Choosing operators to bound an ionization energy: one S–S σ bond and one lone pair of S₄ as a flat ring with equal angles and spacing 1.95 Å

S₄, as a flat ring with equal angles and spacing 1.95 Å. We keep 4 electrons in 3 atom-centred combinations of RHF/cc-pVDZ orbitals, and freeze the other 60. They are 1 = p(S3), 2 = sp(S2→S3), 3 = sp(S3→S2).

Let a_p and b_p remove an up and a down electron from orbital p, and E_pq = a_p†a_q + b_p†b_q. Then H = Σ h_pq E_pq + ½ Σ (pq|rs) (E_pq E_rs − δ_qr E_ps) is defined by these rounded integrals, with h_pq = h_qp and (pq|rs) = (qp|rs) = (rs|pq). Any others are set to zero. That can drop small repulsion integrals. With that and the rounding, this H is only a model of the active space. Energies are in millihartree.
h11 = −1661, h22 = −1607, h33 = −1897, h23 = −426
(11|11) = 479, (11|22) = 292, (11|33) = 455, (22|22) = 585, (22|33) = 387, (33|33) = 585
(12|12) = 3, (13|13) = 40, (23|23) = 24
(11|23) = 16, (22|23) = 47, (33|23) = 47
(12|13) = 3

Let E₁ be the lowest energy of this finite-basis H for 4 electrons with total spin 0 (sector 1), and E₂ that for 3 electrons with total spin 1/2 (sector 2), in the same orbitals. To bound E₂ − E₁ we need both energies from both sides. ⟨H⟩ is linear in the moments γ_pq = ⟨E_pq⟩ and Γ(pq|rs) = ⟨E_pq E_rs⟩ − δ_qr γ_ps, the spin-free one- and two-electron reduced density matrices (RDMs). As H is real, we can take the state to be real, with γ_pq = γ_qp and Γ(pq|rs) = Γ(rs|pq) = Γ(qp|sr). Minimizing ⟨H⟩ over all values of the moments that meet a chosen set of necessary conditions is a semidefinite program, and gives a lower bound (the variational 2-RDM method, or bootstrap).

Our operators are the excitations E_pq, the triplet excitations M_pq = √6 b_p†a_q, the singlet pairs S_pq = b_q a_p + b_p a_q, the triplet pairs T_pq = √6 a_q a_p, the hole pairs S† and T†, and c_p = √2 a_p and c†. The square roots only clear fractions. Averaging a state over all directions of its spin leaves γ and Γ unchanged, so we always do so, for trial states too. Then γ and Γ determine the averages of our operators' products. Normal ordering gives
⟨E_pq†E_rs⟩ = δ_pr γ_qs + Γ(qp|rs)
⟨M_pq†M_rs⟩ = 3δ_pr γ_qs − Γ(qp|rs) − 2Γ(qs|rp)
⟨S_pq†S_rs⟩ = Γ(pr|qs) + Γ(ps|qr)

The N-representability conditions that we impose are:
- Sum rules, two for the number of electrons and one for the total spin: in sector 1, Σ γ_pp = 4, Σ_r Γ(pq|rr) = 3γ_pq and Σ_r Γ(pr|rq) = 0, and in sector 2, Σ γ_pp = 3, Σ_r Γ(pq|rr) = 2γ_pq and Σ Γ(pq|qp) = 0.
- Box bounds: 0 ≤ γ_pp ≤ 2, 0 ≤ Γ(pp|qq) ≤ 4, and any other γ is within ±1 and Γ within ±2.
- ⟨A†A⟩ ≥ 0 for each single operator A above.
- The square O†O has ⟨O†O⟩ ≥ 0 for every real combination O of the operators in a chosen basis, so that their moment matrix ⟨A†B⟩ is positive semidefinite. It has a block for each type of operator, and the constant 1 counts as type E. Complete blocks give the P (S, T), Q (S†, T†) and G (E, M) conditions. With only two holes, as in sector 1, Q alone would already be exact.

This H is small enough to diagonalize, so we do that first. To make a trial state for each sector, we take the main kets of its exact lowest state, and optimize and round their amplitudes. Each trial state, which we don't normalize, gives an upper bound. In its kets, pq creates the singlet pair a_p†b_q† + a_q†b_p†, pp creates a_p†b_p†, and a lone p creates a_p†.
ψ₁ = 100|11 23⟩ + 87|11 22⟩ + 87|11 33⟩ − 4|22 33⟩
Its energy is U₁ ≈ −5093.336, and its correlation energy, counted from the determinant of its most occupied natural orbitals, is 7.3. The orbitals hold 2.00, 1.00 and 1.00 electrons.

ψ₂ = 100|33 1⟩ + 98|23 1⟩ + 69|22 1⟩ + 5|13 2⟩
Its energy is U₂ ≈ −4677.607, and its correlation energy, counted from the determinant of its most occupied natural orbitals, is 7.1. The orbitals hold 1.00, 0.84 and 1.16 electrons. We also solve each sector with complete blocks beforehand, and use those bounds and the exact energies to decide when to stop.

Each sector's gap is its U minus its lower bound, a gain is a rise of that bound, and the window on E₂ − E₁ is the sum of the two gaps. We use one basis for both sectors. We start with an empty basis. The bounds are then −5408 and −5014.

At each step we look for single operators or groups of up to three that would rule out either sector's minimizer, and shortlist them by cheap estimates that use the trial states. We try each candidate by solving both sectors again, and keep the one that narrows the window most per operator. Those that we show or work through are picked afterwards: the winner, the best for each sector alone, and a sample that favours the better ones. We give each with the lowest eigenvalue that its block would have at each sector's minimizer. It can gain only where that is negative. Choices are made before rounding, and ties or very near ties are broken arbitrarily. Gains, losses and computed bounds follow from the rounded gaps, so a very small gain or loss shows as zero. Moments, matrix entries, weights and other diagnostics are each rounded from unrounded values, so they can disagree in the last digits, or show as zero when small. Numbers are computed in floating point unless they are called proved. Proved bounds are rounded outwards, and their differences come from the printed numbers. By the minimizer we mean the optimal moments, taken near their analytic centre if they aren't unique.

The dual solution is a certificate: it writes ⟨H⟩ as the bound plus nonnegative terms, such as weighted squares. A term's slack is its value in ψ, so the slacks add up to the gap and show where the bound, or ψ, falls short. In a tight certificate, an operator's square can therefore have a large weight only if the operator nearly annihilates ψ. A certificate's split into squares isn't unique, so squares that we quote in different places can come from different splits.

Step 1. The gaps are 315 and 336. We try 13 candidates, and show 6.
Sector 2. Terms with most slack, taking at most one from each block: 40(2 + Γ(13|13)) has 80; 62(2 − Γ(11|23)) has 63.
The minimizer in sector 1 has Γ(13|13) = −2 (−0.02 in ψ₁; coefficient 40 in ⟨H⟩, counting every term with this moment), γ11 = 1 (2.00 in ψ₁), γ33 = 2, Γ(11|33) = 2 and Γ(13|31) = −1. For O = M31 − 0.8 M13,
⟨O†O⟩ = [3γ11 − 2Γ(11|33) − Γ(13|31)] + 0.64[3γ33 − 2Γ(11|33) − Γ(13|31)] + 4.8Γ(13|13) = 0.00 + 1.92 − 9.60 = −7.68, against 2.9 in ψ₁.
add | eigenvalue in sector 1 | in sector 2 | gain in sector 1 | in sector 2
E11, E23, E32 | −3.4 | −3.0 | 125 | 125
E13, E21, E31 | −2.5 | −3.5 | 139 | 73
M13, M31 | −4.7 | −4.0 | 75 | 52
M21, M31 | −3.0 | −1.2 | 56 | 39
S11†, S33† | −4.0 | −4.0 | 80 | 65
T12, T13 | −1.9 | −3.1 | 77 | 23
We keep E11, E23 and E32. The new certificate in sector 2 has E23 in the square of E11 − 0.77 E23 − 0.77 E32, with weight 20, and its cross terms with E23 supply all of the coefficient 24 of Γ(23|23) in ⟨H⟩.

Step 2. The gaps are 189.9 and 211.4. We try 8 candidates, and show 5.
Sector 1. Terms with most slack: 40(2 + Γ(13|13)) has 79; the square of S22† with weight 50 has 43.
Sector 1. The off-diagonal moments that lower the minimizer's energy most, relative to ψ₁, are Γ(13|13) = −2 (−0.02 in ψ₁; coefficient 40 in ⟨H⟩), Γ(12|13) = −2 (0.02 in ψ₁; coefficient 6 in ⟨H⟩) and γ23 = 1 (0.990 in ψ₁; coefficient −852 in ⟨H⟩).
The minimizer in sector 2 has Γ(13|13) = −2 (0.00 in ψ₂; coefficient 40 in ⟨H⟩), Γ(11|11) = 0 and Γ(33|33) = 0. For O = S11 + S33,
⟨O†O⟩ = 2Γ(11|11) + 2Γ(33|33) + 4Γ(13|13) = 0.00 + 0.00 − 8.00 = −8.00, against 1.2 in ψ₂.
add | eigenvalue 1 | eigenvalue 2 | gain 1 | gain 2
E13, E31 | −1.5 | −2.0 | 63.4 | 77.0
E33 | −0.10 | −0.81 | 0.6 | 1.5
M13, M31 | −4.6 | −4.0 | 63.4 | 53.3
S11, S33 | −2.3 | −4.0 | 43.9 | 80.0
S11†, S33† | −4.0 | −4.0 | 80.0 | 80.0
We keep S11† and S33†.

Step 3. The gaps are 109.9 and 131.4. We try 10 candidates, and show 9.
Sector 1. Slack in each block or other part of the certificate, leaving out any that rounds to zero: box bounds 29, single operators 66, E 1, S† 14.
Sector 1. Terms with most slack: the square of S22† with weight 50 has 43; the square of S33† + 0.56 S11† with weight 16 has 13; 6.0(2 + Γ(12|13)) has 12.
Sector 1. Off the diagonal, the energy is lowered most by Γ(12|13) = −2 (0.02 in ψ₁; coefficient 6 in ⟨H⟩), γ23 = 1 (0.990 in ψ₁; coefficient −852 in ⟨H⟩) and Γ(12|12) = −2 (−0.02 in ψ₁; coefficient 3 in ⟨H⟩).
Sector 2. Terms with most slack: 68Γ(22|22) has 20; the square of S22 with weight 34 has 20; the square of S22† with weight 13 has 15.
The minimizer in sector 2 has Γ(23|23) = −1.17 (0.42 in ψ₂; coefficient 24 in ⟨H⟩), γ22 = 1, γ23 = 1, γ33 = 1 and Γ(23|32) = 1. For O = E23 + E32 − 1.3,
⟨O†O⟩ = [γ33 + Γ(23|32)] + [γ22 + Γ(23|32)] + 1.69 + 2Γ(23|23) − 5.2γ23 = 2.00 + 2.00 + 1.69 − 2.34 − 5.20 = −1.85, against 0.55 in ψ₂.
add | eigenvalue 1 | eigenvalue 2 | gain 1 | gain 2
1 | −0.011 | −0.50 | 0.2 | 6.0
E12, E21, E31 | −2.8 | −3.4 | 17.4 | 27.0
E22 | −0.20 | −0.81 | 16.0 | 4.2
E33 | −0.10 | −0.81 | 0.6 | 0.4
M12, M31 | −4.8 | −4.5 | 12.0 | 9.2
M13, M21 | −4.6 | −4.5 | 10.1 | 9.2
S11, S23 | −1.3 | −3.1 | 3.8 | 11.8
S22† | −4.0 | −4.6 | 6.2 | 9.1
S23† | −3.3 | −3.2 | 12.0 | 10.9
We keep S23†, which puts a singlet pair into sp(S2→S3) and sp(S3→S2).

Step 4. The gaps are 97.9 and 120.5. We try 10 candidates, and show 6.
The minimizer in sector 2 has Γ(12|31) = −2 (−0.48 in ψ₂; coefficient 6 in ⟨H⟩), γ11 = 0.94, Γ(12|21) = −0.02 and Γ(13|31) = −0.92. For O = E31 + 0.8 E21,
⟨O†O⟩ = [γ11 + Γ(13|31)] + 0.64[γ11 + Γ(12|21)] + 1.6Γ(12|31) = 0.02 + 0.59 − 3.20 = −2.59, against 0.01 in ψ₂.
add | eigenvalue 1 | eigenvalue 2 | gain 1 | gain 2
E21, E31 | −0.0030 | −1.6 | 0.1 | 11.0
E22 | −0.52 | −0.19 | 14.3 | 2.8
E33 | −0.66 | −1.4 | 43.4 | 19.5
M12, M21, M31 | −5.3 | −5.0 | 6.2 | 5.0
S12†, S13† | 0 | −1.9 | 0.0 | 13.9
S22† | −4.4 | −4.8 | 13.2 | 28.7
We keep E33, which counts the electrons in sp(S3→S2). The operator E33 − E32 takes an electron from the antibonding combination of sp(S3→S2) and sp(S2→S3), φ3 − φ2 (where φ_p is orbital p), which holds only 0.011 electrons. So its square averages to only 0.031 in ψ₁, against 1.4 for E33 alone. The new certificate in sector 1 has E33 in the square of E32 − 0.86 E33 − 0.16 E11 + 0.07 E23, with weight 166, and its cross terms with E33 supply −284 of the coefficient −852 of γ23 in ⟨H⟩.

Step 5. The gaps are 54.5 and 101.0. We try 10 candidates, and show 9.
Sector 2. Slack by part: box bounds 49, single operators 46, E 4, S† 2.
The minimizer in sector 1 has Γ(12|12) = −2 (−0.02 in ψ₁; coefficient 3 in ⟨H⟩), γ11 = 1.78, γ22 = 1.13, Γ(12|13) = 0.04, Γ(12|21) = −0.69, Γ(12|31) = −1.05 and Γ(13|31) = −0.87. For O = E12 + E21 + 0.4 E31,
⟨O†O⟩ = [γ22 + Γ(12|21)] + [γ11 + Γ(12|21)] + 0.16[γ11 + Γ(13|31)] + 2Γ(12|12) + 0.8Γ(12|13) + 0.8Γ(12|31) = 0.44 + 1.09 + 0.15 − 4.00 + 0.03 − 0.84 = −3.13, against 0.35 in ψ₁.
add | eigenvalue 1 | eigenvalue 2 | gain 1 | gain 2
1 | −0.10 | −0.056 | 40.7 | 60.0
E12, E21 | −1.3 | −1.2 | 3.9 | 3.5
E12, E21, E31 | −1.5 | −2.1 | 5.6 | 13.7
E21, E31 | −0.054 | −1.5 | 0.1 | 9.8
E22 | −0.45 | −0.42 | 40.7 | 60.0
M12, M21 | −5.1 | −5.1 | 5.9 | 5.1
M23, M33 | −0.51 | −0.34 | 47.5 | 8.0
S22† | −4.2 | −3.9 | 34.0 | 11.4
T12, T13 | −0.26 | −1.5 | 12.6 | 8.8
We keep the constant.

Step 6. The gaps are 13.75 and 41.0. We try 8 candidates, and show 5.
Sector 2. Slack by part: box bounds 15.1, single operators 14.4, E 9.4, S† 2.1.
Sector 2. Terms with most slack: the square of S13† with weight 37 has 14; 6.0(2 + Γ(12|31)) has 9.
Sector 2. Off the diagonal, the energy is lowered most by Γ(13|31) = −0.97 (−0.62 in ψ₂; coefficient 40 in ⟨H⟩), Γ(12|31) = −2 (−0.48 in ψ₂; coefficient 6 in ⟨H⟩) and Γ(12|12) = −2 (0.00 in ψ₂; coefficient 3 in ⟨H⟩).
The minimizer in sector 2 has Γ(12|31) = −2 (−0.48 in ψ₂; coefficient 6 in ⟨H⟩), γ11 = 1, Γ(12|21) = −0.08 and Γ(13|31) = −0.97. For O = E31 + 0.8 E21,
⟨O†O⟩ = [γ11 + Γ(13|31)] + 0.64[γ11 + Γ(12|21)] + 1.6Γ(12|31) = 0.03 + 0.59 − 3.20 = −2.58, against 0.01 in ψ₂.
add | eigenvalue 1 | eigenvalue 2 | gain 1 | gain 2
E21, E31 | 0 | −1.6 | 0.00 | 11.0
M12, M21 | −4.7 | −4.8 | 5.80 | 4.9
S11, S22, S23 | −2.2 | −3.8 | 7.05 | 7.3
S22† | −3.7 | −3.5 | 10.49 | 8.9
T12, T13 | 0.046 | −1.5 | 0.00 | 9.5
We keep S22†, which puts a singlet pair into sp(S2→S3). The operator S22† + S23† puts an electron into the bonding combination of sp(S2→S3) and sp(S3→S2), φ2 + φ3, which already holds 1.99 electrons. So its square averages to only 0.019 in ψ₁, against 0.86 for S22† alone. The new certificate in sector 1 has S22† in the square of S23† + 0.61 S22† + 0.6 S33† + …, with weight 76, and its cross terms with S22† supply −185 of the coefficient −852 of γ23 in ⟨H⟩.

Step 7. The gaps are 3.26 and 32.1. We try 16 candidates, and show 8.
The minimizer in sector 2 has Γ(12|31) = −2 (−0.48 in ψ₂; coefficient 6 in ⟨H⟩), Γ(11|22) = 0.84, Γ(11|23) = 0.98, Γ(11|33) = 1.07, Γ(12|21) = −0.15 and Γ(13|31) = −0.94. For O = S13 + 0.8 S12,
⟨O†O⟩ = [Γ(11|33) + Γ(13|31)] + 0.64[Γ(11|22) + Γ(12|21)] + 1.6[Γ(11|23) + Γ(12|31)] = 0.13 + 0.44 − 1.63 = −1.06, against 1.6 in ψ₂.
add | eigenvalue 1 | eigenvalue 2 | gain 1 | gain 2
E12, E13 | −0.012 | −0.59 | 2.23 | 3.9
M11, M22, M32 | −0.075 | −1.6 | 3.26 | 14.3
M11, M23, M33 | −0.075 | −1.9 | 3.26 | 18.0
M12, M13 | −0.036 | −1.4 | 2.34 | 8.6
M22, M32 | −0.044 | −0.094 | 3.26 | 7.1
S12, S13 | 0.049 | −0.65 | 0.00 | 4.3
S22, S23 | −0.015 | −0.00081 | 1.64 | 0.0
S12†, S13† | −0.042 | −1.6 | 3.26 | 11.9
We keep S12† and S13†. The operator S12† + 1.2 S13† puts an electron into the bonding combination of sp(S2→S3) and sp(S3→S2), φ2 + 1.2φ3, which already holds 1.99 electrons. So its square averages to only 0.013 in ψ₂, against 0.62 for S12† alone. The new certificate in sector 2 has S12† in the square of S13† + 0.08 S12†, with weight 37, and its cross terms with S12† supply all of the coefficient 6 of Γ(12|31) in ⟨H⟩.

Step 8. The gaps are 0.001 and 20.21. We try 10 candidates, and show 5.
Sector 1. Slack by part: S† 0.001.
Sector 1. Terms with most slack: the square of S11† + 0.83 S23† + 0.6 S33† + 0.41 S22† with weight 128 has 0.001.
The minimizer in sector 2 has Γ(12|31) = −0.06 (−0.48 in ψ₂; coefficient 6 in ⟨H⟩), Γ(13|31) = −0.94 (−0.62 in ψ₂; coefficient 40 in ⟨H⟩), Γ(11|22) = 0.84, Γ(11|23) = 0.98, Γ(11|33) = 1.07 and Γ(12|21) = −0.15. For O = S13 − 0.7 S12,
⟨O†O⟩ = [Γ(11|33) + Γ(13|31)] + 0.49[Γ(11|22) + Γ(12|21)] − 1.4[Γ(11|23) + Γ(12|31)] = 0.13 + 0.34 − 1.29 = −0.82, against 0.071 in ψ₂.
add | eigenvalue 1 | eigenvalue 2 | gain 1 | gain 2
E12, E13 | 0 | −0.51 | 0.000 | 17.03
E12, E13, E31 | 0 | −0.61 | 0.000 | 17.95
M22, M32 | 0 | −0.093 | 0.000 | 6.99
S11, S22, S23 | 0.0006 | −0.48 | 0.000 | 3.06
S12, S13 | 0.010 | −0.55 | 0.000 | 16.11
We keep E12 and E13. The operator E13 − 1.2 E12 takes an electron from the antibonding combination of sp(S3→S2) and sp(S2→S3), φ3 − 1.2φ2, which holds only 0.010 electrons. So its square averages to only 0.018 in ψ₂, against 0.54 for E13 alone. The new certificate in sector 2 has E13 in the square of E12 − 0.93 E13, with weight 101, and its cross terms with E13 supply −188 of the coefficient −852 of γ23 in ⟨H⟩.

Step 9. The gaps are 0.001 and 3.18. We try 6 candidates.
The minimizer in sector 2 has Γ(12|13) = 0.072 (0.00 in ψ₂; coefficient 6 in ⟨H⟩), Γ(13|13) = −0.050 (0.00 in ψ₂; coefficient 40 in ⟨H⟩), Γ(12|31) = −0.472 (−0.481 in ψ₂; coefficient 6 in ⟨H⟩), γ11 = 1.00, γ22 = 0.846, γ23 = 0.975, γ33 = 1.158, Γ(12|21) = −0.376 and Γ(13|31) = −0.620. For O = E12 − 0.9 E13 − 0.3 E31,
⟨O†O⟩ = [γ22 + Γ(12|21)] + 0.81[γ33 + Γ(13|31)] + 0.09[γ11 + Γ(13|31)] − 1.8[γ23 + Γ(12|31)] − 0.6Γ(12|13) + 0.54Γ(13|13) = 0.470 + 0.436 + 0.034 − 0.905 − 0.043 − 0.027 = −0.035, against 0.042 in ψ₂.
add | eigenvalue 1 | eigenvalue 2 | gain 1 | gain 2
E21 | 0 | −0.016 | 0.000 | 0.83
E31 | 0 | −0.019 | 0.000 | 0.92
M22, M32 | 0 | −0.021 | 0.000 | 0.84
S11, S22, S23 | 0.0006 | −0.21 | 0.000 | 1.49
S11, S23, S33 | 0.0006 | −0.18 | 0.000 | 1.41
S22, S23 | 0.0015 | −0.016 | 0.000 | 0.75
We keep E31, which moves an electron from p(S3) to sp(S3→S2). The new certificate in sector 2 has E31 in the square of E12 − 0.95 E13 − 0.09 E31, with weight 79, and its cross terms with E31 supply 14 of the coefficient 40 of Γ(13|13) in ⟨H⟩.

Step 10. The gaps are 0.001 and 2.262. We try 5 candidates.
Sector 2. Slack by part: single operators 0.19, E 1.19, S† 0.88.
Sector 2. Terms with most slack: the square of E12 − 0.95 E13 − 0.09 E31 with weight 79 has 0.9; the square of S13† + 0.76 S12† with weight 103 has 0.7.
The minimizer in sector 2 has Γ(13|13) = −0.014 (0.000 in ψ₂; coefficient 40 in ⟨H⟩) and Γ(13|31) = −0.633 (−0.622 in ψ₂; coefficient 40 in ⟨H⟩). For A = E12, B = E13, C = E31 and D = E21,
⟨A†A⟩ = γ22 + Γ(12|21) = 0.4772
⟨A†B⟩ = γ23 + Γ(12|31) = 0.4984, ⟨B†B⟩ = γ33 + Γ(13|31) = 0.5238
⟨A†C⟩ = Γ(12|13) = 0.0193, ⟨B†C⟩ = Γ(13|13) = −0.0145, ⟨C†C⟩ = γ11 + Γ(13|31) = 0.3665
⟨A†D⟩ = Γ(12|12) = −0.0183, ⟨B†D⟩ = Γ(12|13) = 0.0193, ⟨C†D⟩ = Γ(12|31) = −0.4772, ⟨D†D⟩ = γ11 + Γ(12|21) = 0.633
So O = A − 0.95B − 0.6C − 0.4D has ⟨O†O⟩ = −0.0032, against 0.013 in ψ₂.
add | eigenvalue 1 | eigenvalue 2 | gain 1 | gain 2
E21 | 0 | −0.0014 | 0.000 | 0.053
M11, M22, M32 | 0 | −0.011 | 0.000 | 0.823
M22, M32 | 0 | −0.0094 | 0.000 | 0.347
S11, S22, S23 | 0.0006 | −0.056 | 0.000 | 0.572
S22, S23 | 0.0015 | −0.0071 | 0.000 | 0.339
We keep M11, M22 and M32. The new certificate in sector 2 has M11 in the square of M32 + 0.72 M22 + 0.04 M11, with weight 107.

Step 11. The gaps are 0.001 and 1.439. We try 7 candidates.
The minimizer in sector 2 has Γ(12|12) = −0.0259 (0.000 in ψ₂; coefficient 3 in ⟨H⟩), Γ(11|11) = 0.00167 and Γ(22|22) = 0.286. For O = S11 + 0.1 S22,
⟨O†O⟩ = 2Γ(11|11) + 0.02Γ(22|22) + 0.4Γ(12|12) = 0.00334 + 0.00572 − 0.01036 = −0.00130, against 0.0058 in ψ₂.
add | eigenvalue 1 | eigenvalue 2 | gain 1 | gain 2
E21 | 0 | −0.0030 | 0.000 | 0.279
M23 | 0 | −0.0038 | 0.000 | 0.053
M33 | 0 | −0.0072 | 0.000 | 0.181
S11, S22 | 0.86 | −0.0013 | 0.000 | 0.005
S11, S22, S23 | 0.0006 | −0.069 | 0.000 | 0.351
S11, S23, S33 | 0.0006 | −0.057 | 0.000 | 0.337
S22, S33 | 0.0020 | −0.0015 | 0.000 | 0.041
We keep E21, which moves an electron from p(S3) to sp(S2→S3). The operator E21 + 1.2 E31 puts an electron into the bonding combination of sp(S2→S3) and sp(S3→S2), φ2 + 1.2φ3, which already holds 1.99 electrons. So its square averages to only 0.013 in ψ₂, against 0.62 for E21 alone. The new certificate in sector 2 has E21 in the square of E31 − 0.9 E12 + 0.87 E13 + 0.71 E21, with weight 40.

Step 12. The gaps are 0.001 and 1.160. We try 5 candidates.
The minimizer in sector 2 has Γ(22|33) = 0.557 (0.553 in ψ₂) and Γ(23|32) = 0.557 (0.551 in ψ₂; coefficient 24 in ⟨H⟩). For A = M33, B = M23 and C = M11,
⟨A†A⟩ = 3γ33 − 3Γ(33|33) = 1.6713
⟨A†B⟩ = −3Γ(23|33) = −1.7315, ⟨B†B⟩ = 3γ33 − 2Γ(22|33) − Γ(23|32) = 1.7941
⟨A†C⟩ = −Γ(11|33) − 2Γ(13|31) = 0.125, ⟨B†C⟩ = −Γ(11|23) − 2Γ(12|31) = −0.018, ⟨C†C⟩ = 3γ11 − 3Γ(11|11) = 3.00
So O = A + 0.96B − 0.04C has ⟨O†O⟩ = −0.0036, against 0.0047 in ψ₂.
add | eigenvalue 1 | eigenvalue 2 | gain 1 | gain 2
M23 | 0 | −0.0020 | 0.000 | 0.097
M23, M33 | 0 | −0.0044 | 0.000 | 0.508
M33 | 0 | −0.0023 | 0.000 | 0.047
S11, S22, S23 | 0.0006 | −0.036 | 0.000 | 0.088
S11, S23, S33 | 0.0006 | −0.030 | 0.000 | 0.083
We keep M23 and M33. To see why M33 and M23 go together, note that M33|23 1⟩ = −M23|33 1⟩. These kets have amplitudes 98 and 100 in ψ₂, so they cancel in M33 + 0.98 M23. Its square averages to 0.007 in ψ₂, against 1.7 for M33 alone. The new certificate in sector 2 has M23 in the square of M32 − 0.91 M33 − 0.76 M23 + 0.61 M22 + …, with weight 82, and its cross terms with M23 supply −228 of the coefficient −852 of γ23 in ⟨H⟩.

With 20 operators added, the gaps are 0.001 and 0.652. We stop here, because little is left to gain in this way. Complete blocks would leave 0.001 and 0.288. This is what each of the earlier choices is now worth:
operators | loss in sector 1 if removed | in sector 2
E11, E23, E32 | 0.000 | 0.000
S11†, S33† | 0.905 | 2.292
S23† | 0.038 | 0.460
E33 | 0.000 | 0.000
1 | 0.000 | 0.000
S22† | 0.000 | 0.482
S12†, S13† | 0.000 | 0.000
E12, E13 | 0.000 | 0.204
E31 | 0.000 | 0.184
M11, M22, M32 | 0.000 | 1.073
E21 | 0.000 | 0.172

The sum-of-squares certificate for the conditions that we chose, rounded to rational numbers and verified in exact arithmetic, proves E₁ ≥ −5093.338. These are some of its main squares:
weight | operator | slack
175 | S23† + 0.62 S22† + 0.53 S33† + 0.04 S11† | 0.0002
55 | S33† − S22† | <0.0001
47 | M32 + 0.67 M22 − 0.31 M33 − 0.12 M23 | 0.0001
37 | M33 + 0.76 M23 + 0.34 M22 | <0.0001
Note that S22†|11 33⟩ = −S23†|11 23⟩. These kets have amplitudes 87 and 100 in ψ₁, so they cancel in S22† + 0.87 S23†. Its square averages to 0 in ψ₁, against 0.86 for S22† alone.

The sum-of-squares certificate for the conditions that we chose, rounded to rational numbers and verified in exact arithmetic, proves E₂ ≥ −4678.259. These are some of its main squares:
weight | operator | slack
96 | M32 − 0.9 M33 − 0.65 M23 + 0.5 M22 + … | 0.06
90 | S22† − 0.97 S33† + 0.34 S23† + 0.1 S11† | 0.01
30 | E31 − 0.75 E12 + 0.72 E21 + 0.7 E13 | 0.40
7.2 | M23 − 0.92 M22 + 0.12 M33 − 0.03 M11 | 0.02

With the trial states, we have proved −5093.338 ≤ E₁ ≤ −5093.336 and −4678.259 ≤ E₂ ≤ −4677.607, and so 415.077 ≤ E₂ − E₁ ≤ 415.731. In particular, sector 1 is the lower. This holds for this rounded H, and is not a bound for the real molecule. Our earlier diagonalization gave E₂ − E₁ ≈ 415.720.